Local energies of the spin-1 XYZ chain

Each site n ∈ ℤ has a spin Sₙ of length 1 (ħ = 1), and

H = Σₙ [−SˣₙSˣₙ₊₁ − 0.5 SʸₙSʸₙ₊₁ − 0.8 SᶻₙSᶻₙ₊₁].

Bound the ground-state energy per site, e, by Barta's inequality with Jastrow functions.

Bounds are rounded outwards (lower ones down, upper ones and ⟨H⟩ up), but a fraction's decimal after ≈ is rounded to the nearest. Gaps come from the printed bounds.

No off-diagonal element in the z basis is positive. The ground state is then nonnegative, so for any ψ > 0, e is an average of the local energy Hψ/ψ per site over configurations, and at least its minimum. For spins of length s and z component m, put ψ = φ Π √binomial(2s, s + m). A step from m to m ± 1 then contributes s ∓ m in place of a square root. In patterns, +, 0 and − are m = 1, 0 and −1.

For φ = 1 the local energy is −1.3 on the repeated pattern +, −1 on 0, −0.7 on +−, −1.1 on ++0 and −1.15 on +++0, and a search of all patterns finds nothing lower than −1.3.

For φ = Πₙ u^((Sᶻₙ)²), lowering Sᶻₙ and lowering Sᶻₙ₊₁ multiplies φ by u^(−2Sᶻₙ − 2Sᶻₙ₊₁ + 2); lowering Sᶻₙ and raising Sᶻₙ₊₁, by u^(−2Sᶻₙ + 2Sᶻₙ₊₁ + 2) (with the values before the move).

pattern | local energy | at u = 11/10
+ | −0.8 − 0.5u⁻² | −1.2132
0 | −u² | −1.2100
+0 | −1 | −1.0000
+− | 0.8 − 1.5u⁻² | −0.4397
+++0 | −0.9 − 0.25u⁻² | −1.1066

Each piece of the local energy depends on at most two consecutive spins, so a configuration is a path through overlapping words, and the lowest is a cycle. The table shows a few, including the lowest from a search of them all, the pattern +, so e ≥ −734/605 ≈ −1.2132.

For φ = Πₙ u^((Sᶻₙ)²) v^(SᶻₙSᶻₙ₊₁), lowering Sᶻₙ and lowering Sᶻₙ₊₁ multiplies φ by u^(−2Sᶻₙ − 2Sᶻₙ₊₁ + 2) v^(−Sᶻₙ₋₁ − Sᶻₙ − Sᶻₙ₊₁ − Sᶻₙ₊₂ + 1); lowering Sᶻₙ and raising Sᶻₙ₊₁, by u^(−2Sᶻₙ + 2Sᶻₙ₊₁ + 2) v^(−Sᶻₙ₋₁ + Sᶻₙ − Sᶻₙ₊₁ + Sᶻₙ₊₂ − 1).

pattern | local energy | at u = 14/13, v = 9/8
+ | −0.8 − 0.5u⁻²v⁻³ | −1.1028
0 | −0.75u²v⁻¹ − 0.25u²v | −1.0994
+0 | −0.25v⁻¹ − 0.75v | −1.0660
+− | 0.8 − 1.5u⁻²v³ | −1.0415

With words of four spins, the search finds no cycle below the pattern +, so e ≥ −1.1028.

For φ = Πₙ u^((Sᶻₙ)²) v^(SᶻₙSᶻₙ₊₁) w^(SᶻₙSᶻₙ₊₂), lowering Sᶻₙ and lowering Sᶻₙ₊₁ multiplies φ by u^(−2Sᶻₙ − 2Sᶻₙ₊₁ + 2) v^(−Sᶻₙ₋₁ − Sᶻₙ − Sᶻₙ₊₁ − Sᶻₙ₊₂ + 1) w^(−Sᶻₙ₋₂ − Sᶻₙ₋₁ − Sᶻₙ₊₂ − Sᶻₙ₊₃); lowering Sᶻₙ and raising Sᶻₙ₊₁, by u^(−2Sᶻₙ + 2Sᶻₙ₊₁ + 2) v^(−Sᶻₙ₋₁ + Sᶻₙ − Sᶻₙ₊₁ + Sᶻₙ₊₂ − 1) w^(−Sᶻₙ₋₂ + Sᶻₙ₋₁ − Sᶻₙ₊₂ + Sᶻₙ₊₃).

pattern | local energy | at u = 19/18, v = 15/13, w = 25/24
+ | −0.8 − 0.5u⁻²v⁻³w⁻⁴ | −1.04811
0 | −0.75u²v⁻¹ − 0.25u²v | −1.0456
+0 | −0.25v⁻¹w⁻² − 0.75vw⁻² | −0.9972
+− | 0.8 − 1.5u⁻²v³w⁻⁴ | −0.9565
+0− | 4/15 − 0.5(u⁻²vw² + w) − (1/6)v²w | −1.0471
+0−+−0+− | 0.025 − 0.75u⁻²v² − 0.125v² | −1.0376

With words of six spins, the search finds no cycle below the pattern +, so e ≥ −1.0482.

A matrix-product state of bond dimension 16 gives e ≤ −1.0109. Each row below optimizes one factor for every product of z components of its type and of even degree. The factors printed above were simplified, so a row of the same type can do better. A gap is the distance to −1.0109 as a fraction of |e| ≈ 1.0109.

products | factors | e ≥ | gap | some lowest patterns | ⟨H⟩ in ψ | time
one site | 1 | −1.213 | 20% | +, 0 | −0.990 | 0.01 s
pairs, distance ≤ 1 | 2 | −1.095 | 8.3% | +, 0, +− | −1.0078 | 0.01 s
pairs, distance ≤ 2 | 3 | −1.047 | 3.6% | +, 0, +0− | −1.01028 | 0.02 s
pairs, distance ≤ 3 | 4 | −1.032 | 2.1% | +, 0, +− | −1.01065 | 0.06 s
pairs, distance ≤ 4 | 5 | −1.026 | 1.5% | +, 0, ++0−− | not computed | 0.6 s
degree ≤ 4, distance ≤ 2 | 8 | −1.035 | 2.4% | +, 0, ++0 | −1.01019 | 0.05 s
degree ≤ 4, distance ≤ 3 | 17 | −1.0197 | 0.87% | +, +0, ++0− | −1.01074 | 0.3 s

So local energies and that state give −1.0197 ≤ e ≤ −1.0109. The lower bound comes from the optimized factors of the row “degree ≤ 4, distance ≤ 3”, by a separate certificate that is not printed. For comparison, locally translation-invariant density matrices on four spins give e ≥ −1.0147 (0.07 s), a gap of 0.0038, which is 2.3 times narrower than the 0.0088 of local energies. Altogether, with those density matrices, −1.0147 ≤ e ≤ −1.0109.